A particle in a floor plan of twelve rectangles

· A · B C
D E F G H
I J K L ·

The columns are 1, 3, 1, 2 and 2 wide, and the rows, from the top, 1, 1 and 1 high. Bound the lowest eigenvalue λ of the continuum −∇² in the lettered region, with ψ = 0 on its walls. How is the kinetic energy shared between the directions?

Bounds, including the ranges in percent, are rounded outwards (lower ones down, upper ones up). Gaps and those ranges come from the printed bounds.

Enlarging the region lowers λ, so the enclosing 9×3 box gives λ ≥ π²(1/81 + 1/9) ≥ 1.218. Rounding it into a disc of the same area 23 also lowers it (Faber–Krahn), so λ ≥ 2.4048²π/23 ≥ 0.7899. Along a wall-to-wall chord of length ℓ, the kinetic energy is at least π²/ℓ² per unit probability. Summed over the axis-parallel chords through a point, 1/ℓ² is 1/81 + 1/9 = 10/81 in E and G; 1/49 + 1/9 = 58/441 in J and L; 1/16 + 1/9 = 25/144 in B; 1/9 + 1/9 = 2/9 in A; 1/81 + 1/4 = 85/324 in D, F and H; 1/49 + 1/4 = 53/196 in I and K; and no less in C. So λ ≥ 10π²/81 ≥ 1.218.

The inscribed 3×3 rectangle AEJ gives λ ≤ 2π²/9 ≤ 2.194. A better trial state mixes the normalized ground states of four rectangles, each extended by zero: u₁ on AEJ (3×3, level 2.194), u₂ on DEFGIJKL (7×2, level 2.669), u₃ on BCGH (4×2, level 3.085) and u₄ on BGL (2×3, level 3.565). Where they overlap, (∫uᵢuⱼ, ∫∇uᵢ·∇uⱼ) is (0.582, 0.757) for u₁u₂; (0.0478, −0.162) for u₂u₃; (0.234, 0.305) for u₂u₄; (0.486, 0.834) for u₃u₄. These are rounded to the safe side, and ψ = 10u₁ + 6u₂ + u₃ + u₄ has ∫ψ² ≥ 212.1936 and ∫|∇ψ|² ≤ 416.358, so λ ≤ 1.963.

Hersch's method gives each shared edge its own number p, and adds p∫ψ² over that edge to the energy on one side and −p∫ψ² on the other, which changes nothing in total. Each rectangle then separates into intervals with these Robin coefficients at their ends (∞ at walls), and λ is at least the lowest rectangle's level. The table gives each interval's two coefficients and its ground state, with rounded constants and coordinates measured within the rectangle, and adds up the exact levels, each rounded down.

rectangle | x ends: ground state | y ends: ground state | level ≥
A | (∞, ∞): sin(πx/3) | (−0.81, ∞): sin(0.741(1−y)) | 1.096 + 0.548 = 1.644
B | (∞, 0.82): sin(1.10x) | (−0.85, ∞): sin(0.661(1−y)) | 1.220 + 0.436 = 1.656
C | (−0.82, ∞): sinh(0.739(2−x)) | (−0.13, ∞): sin(1.48(1−y)) | −0.546 + 2.200 = 1.654
D | (∞, −1.52): sinh(1.32x) | (0.5, ∞): sin(1.84(1−y)) | −1.732 + 3.373 = 1.641
E | (1.52, 0.9): sin(0.688x + 0.43) | (0.5, 0.81): cos(1.08y − 0.43) | 0.473 + 1.162 = 1.635
F | (−0.9, −0.19): cosh(1.17(1−x) − 0.16) | (0.29, ∞): sin(1.74(1−y)) | −1.380 + 3.014 = 1.634
G | (0.19, 1.07): sin(0.653(2−x) + 0.55) | (0.52, 0.85): cos(1.10y − 0.44) | 0.426 + 1.209 = 1.635
H | (−1.07, ∞): sinh(1.04(2−x)) | (∞, 0.13): sin(1.65y) | −1.075 + 2.720 = 1.645
I | (∞, −0.9): sin(0.542x) | (∞, −0.5): sin(1.17y) | 0.294 + 1.358 = 1.652
J | (0.9, 0.37): sin(0.542x + 0.54) | (∞, −0.5): sin(1.17y) | 0.294 + 1.358 = 1.652
K | (−0.37, 0.26): cosh(0.463(1−x) + 0.64) | (∞, −0.29): sin(1.36y) | −0.214 + 1.851 = 1.637
L | (−0.26, ∞): sin(0.572(2−x)) | (∞, −0.52): sin(1.14y) | 0.327 + 1.309 = 1.636

Hence λ ≥ 1.634, set by F. Subdividing tightens this. Each row below uses the optimal p on its grid for the lower bound, and Rayleigh–Ritz with piecewise biquadratic functions for the upper one. Graded parts grow as 1:3:5:… from both ends.

parts per side | numbers p | functions | lower | upper | gap/upper | time
1 | 15 | 31 | 1.640 | 1.769 | 7.3% | 7 ms
2 equal | 78 | 157 | 1.670 | 1.756 | 4.9% | 20 ms
4 equal | 348 | 697 | 1.703 | 1.746 | 2.5% | 40 ms
8 equal | 1464 | 2929 | 1.722 | 1.742 | 1.1% | 0.1 s
8 graded | 1464 | 2929 | 1.7310 | 1.7399 | 0.51% | 0.1 s
16 graded | 6000 | 12001 | 1.7368 | 1.7395 | 0.16% | 0.7 s

The certificate's 1.634 closes 80% of the gap between the chords' 1.218 and the upper bound 1.7395.

Let T be the ground state's kinetic energy along the x axis. Multiplying that term by t is the same as dividing lengths along the axis by √t, and the new level is at most 1.7395 + (t − 1)T.

t | lower | upper | hence
0.25 | 1.3056 | 1.3070 | T ≤ 0.579
0.64 | 1.5524 | 1.5556 | T ≤ 0.520
0.81 | 1.6430 | 1.6468 | T ≤ 0.508
1.21 | 1.8278 | 1.8328 | T ≥ 0.420
1.44 | 1.9203 | 1.9258 | T ≥ 0.410
4 | 2.6564 | 2.6646 | T ≥ 0.305

With 1.7368 ≤ λ ≤ 1.7395, T is 24% to 30% of λ along x (the best trial state has 26.8%).